Choosing moments to bound the energy of a C₁₁H₁₁ radical with one hexagon in the Hubbard model

The molecule is C₁₁H₁₁, with the SMILES [CH2]c1cccc(C=C)c1C=C. Its 11 carbons, numbered in that order, have one π orbital each, and the 11 bonds are 1–2–…–8, 9–10–11, 2–9 and 6–9. The Hamiltonian is H = −t Σ hᵢⱼ + U Σ nᵢ↑nᵢ↓, where hᵢⱼ = Σσ (c†ᵢσ cⱼσ + h.c.) hops along a bond. Here t = 1 and U = 8, so energies are in units of t.

E₀ is the lowest energy of this finite lattice model with 11 π electrons. Which of eight families of constraints raise a lower bound on it most cheaply?

Bounds are rounded outwards (lower ones down, upper ones up). Unless stated otherwise, gaps and percentages come from the printed numbers.

The Hückel levels are ±2.307, ±1.536, ±1.414, ±1, ±0.565 and 0, so 11 free electrons leave an open shell, with one in the orbital at 0, at a total of −13.64. With the interaction, the best determinant found gives E₀ ≤ −2.6965, and a Lanczos vector of spin 1/2 over 213,444 determinants gives E₀ ≤ −3.5705. Their difference, 0.8740, serves as the correlation energy.

A ground state chosen with total Sᶻ = ½ makes the matrix ⟨A†B⟩ positive semidefinite for A, B in any list of operators, and has ⟨A†(Σnᵢ − 11)⟩ = ⟨A†(Sᶻ − ½)⟩ = 0, so the least ⟨H⟩ under these conditions is a lower bound. The first list has 1, cᵢσ, nᵢ, nᵢ↑nᵢ↓, cᵢ↑cᵢ↓, the spins Sᵢ and their adjoints. Averaging over particle–hole conjugation leaves 462 unknown moments, and the bound is −13.6431, which up to rounding is no better than dropping the interaction. No state has the optimal moments found. They make atom 7 empty, single and double with probabilities p₀ = 0.000, p₁ = 1.000 and p₂ = 0.000, for which Cauchy–Schwarz limits √(⟨h₆₇⟩² + ⟨h₇₈⟩²) to √(8p₁)(√p₀ + √p₂) = 0.00, yet they have √(0.838² + 1.807²) = 1.99.

At atom 2 the equations of motion are
  [c₂↑, H] = −c₁↑ − c₃↑ − c₉↑ + 8n₂↓c₂↑,
  [n₂↓c₂↑, H] = 8n₂↓c₂↑ − (n₂↓c₁↑ − S⁻₂c₁↓ + c†₁↓c₂↑c₂↓) − (n₂↓c₃↑ − S⁻₂c₃↓ + c†₃↓c₂↑c₂↓) − (n₂↓c₉↑ − S⁻₂c₉↓ + c†₉↓c₂↑c₂↓).
They suggest some of these eight candidates, each taken together with adjoints, spin-rotated images and i ↔ j:
- Hubbard operators: nᵢ↓cᵢ↑ on the 11 atoms
- bond hops: c†ᵢσ cⱼσ′ on the 11 bonds
- spin-dressed electrons: Sᶻᵢcⱼ↑ + S⁻ᵢcⱼ↓ on the 11 bonds
- pair-dressed holes: c†ⱼ↓cᵢ↑cᵢ↓ on the 11 bonds
- exchange operators: Sᵢ·Sⱼ on the 11 bonds
- spin-dressed Hubbard operators: Sᶻᵢ(nⱼ↓ − ½)cⱼ↑ + S⁻ᵢ(nⱼ↑ − ½)cⱼ↓ on the 11 bonds
- distant spin dressings: Sᶻᵢcₖ↑ + S⁻ᵢcₖ↓ on the 14 pairs i, k two bonds apart
- two-site density matrices: ρ ⪰ 0 on the 11 bonds

Each round tries every candidate left. The table gives the share of the remaining gap that it closes, and in brackets the moments that it adds. Of those that close at least 2% and a third of the round's largest share, the best per added moment is kept. A row ends when its family is kept, and too large means over 3500 moments. Nothing tried in round 5 reaches 2%, so we stop there. Figures for sets whose bounds aren't printed use unrounded values.

candidate | round 1 | round 2 | round 3 | round 4 | round 5
Hubbard operators | 90% (165) | 79% (132)
bond hops | 87% (720) | 74% (698) | 4% (698) | 15% (628) | 0% (628)
spin-dressed electrons | 0% (465) | 40% (432) | 55% (630)
pair-dressed holes | 64% (412) | 25% (390) | 7% (588) | 3% (958) | too large
exchange operators | 0% (253) | 0% (253) | 0% (253) | 0% (253) | 0% (239)
spin-dressed Hubbard operators | 0.1% (493) | 16% (460) | 48% (630) | 58% (930)
distant spin dressings | 0% (629) | 27% (629) | 16% (839) | 51% (1407) | too large
two-site density matrices | 54% (33)

round | added | moments | largest block | seconds for the kept set | E₀ ≥ | gap/correlation energy
1 | two-site density matrices | 495 | 22 | 0.7 | −8.1804 | 527%
2 | Hubbard operators | 627 | 22 | 0.8 | −4.5504 | 112%
3 | spin-dressed electrons | 1257 | 44 | 2.7 | −4.0118 | 50%
4 | spin-dressed Hubbard operators | 2187 | 66 | 8.5 | −3.7573 | 21%

The spin-dressed electrons work together with the two-site density matrices: they raise the bound by under 0.001 in round 1, but by 1.835 in round 2. Once the Hubbard operators are in, the gain from bond hops falls from 3.397 to 0.043. Leaving one family out of the final set multiplies its gap by 1.85 (two-site density matrices), 11 (Hubbard operators), 2.7 (spin-dressed electrons) and 2.4 (spin-dressed Hubbard operators).

Here are some uncertified moments of the optima found, beside the trial state's. Some spin correlations are left out.

moment | round 1 | round 2 | round 4 | trial state
⟨n₁↑n₁↓⟩ | 0.031 | 0.020 | 0.020 | 0.020
⟨n₂↑n₂↓⟩ | 0.050 | 0.057 | 0.053 | 0.049
⟨n₃↑n₃↓⟩ | 0.050 | 0.040 | 0.039 | 0.037
⟨n₄↑n₄↓⟩ | 0.050 | 0.042 | 0.041 | 0.039
⟨n₅↑n₅↓⟩ | 0.049 | 0.040 | 0.040 | 0.037
⟨h₁₂⟩ | 0.817 | 0.713 | 0.650 | 0.659
⟨h₂₃⟩ | 1.199 | 0.727 | 0.609 | 0.538
⟨h₂₉⟩ | 1.134 | 0.686 | 0.586 | 0.521
⟨h₃₄⟩ | 1.200 | 0.752 | 0.694 | 0.680
⟨h₄₅⟩ | 1.186 | 0.765 | 0.666 | 0.618
⟨S₁·S₂⟩ | – | – | −0.426 | −0.440
⟨S₂·S₃⟩ | – | – | −0.366 | −0.299
⟨S₂·S₉⟩ | – | – | −0.332 | −0.275
⟨S₃·S₄⟩ | – | – | −0.462 | −0.452

The mean occupations per one-electron orbital, each rounded on its own, are:

level | round 1 | round 2 | round 4 | trial state
−2.307 | 1.892 | 1.759 | 1.650 | 1.610
−1.536 | 1.929 | 1.595 | 1.522 | 1.486
−1.414 | 1.910 | 1.564 | 1.506 | 1.476
−1.000 | 1.868 | 1.422 | 1.401 | 1.398
−0.565 | 1.746 | 1.248 | 1.278 | 1.299
0.000 | 1.000 | 1.000 | 1.000 | 1.000
0.565 | 0.254 | 0.752 | 0.722 | 0.701
1.000 | 0.132 | 0.578 | 0.599 | 0.602
1.414 | 0.090 | 0.436 | 0.495 | 0.524
1.536 | 0.071 | 0.405 | 0.478 | 0.514
2.307 | 0.108 | 0.241 | 0.350 | 0.390

With the multipliers checked in interval arithmetic, the families kept give −3.7573 ≤ E₀ ≤ −3.5705. For other values of U, here is the bracket with the first list and Hubbard operators, and the share of it that one more family closes.

U | 1 | 2 | 4 | 16
E₀ ≤ | −11.188 | −9.160 | −6.280 | −1.857
E₀ ≥ | −11.336 | −9.594 | −7.170 | −2.532
bond hops | 1% | 3% | 4% | 1%
spin-dressed electrons | 55% | 57% | 55% | 58%
pair-dressed holes | 18% | 12% | 8% | 3%
exchange operators | 0% | 0% | 0% | 0%
spin-dressed Hubbard operators | 17% | 20% | 27% | 60%
distant spin dressings | 38% | 32% | 25% | 9%
two-site density matrices | 0.1% | 0.2% | 0.3% | 1%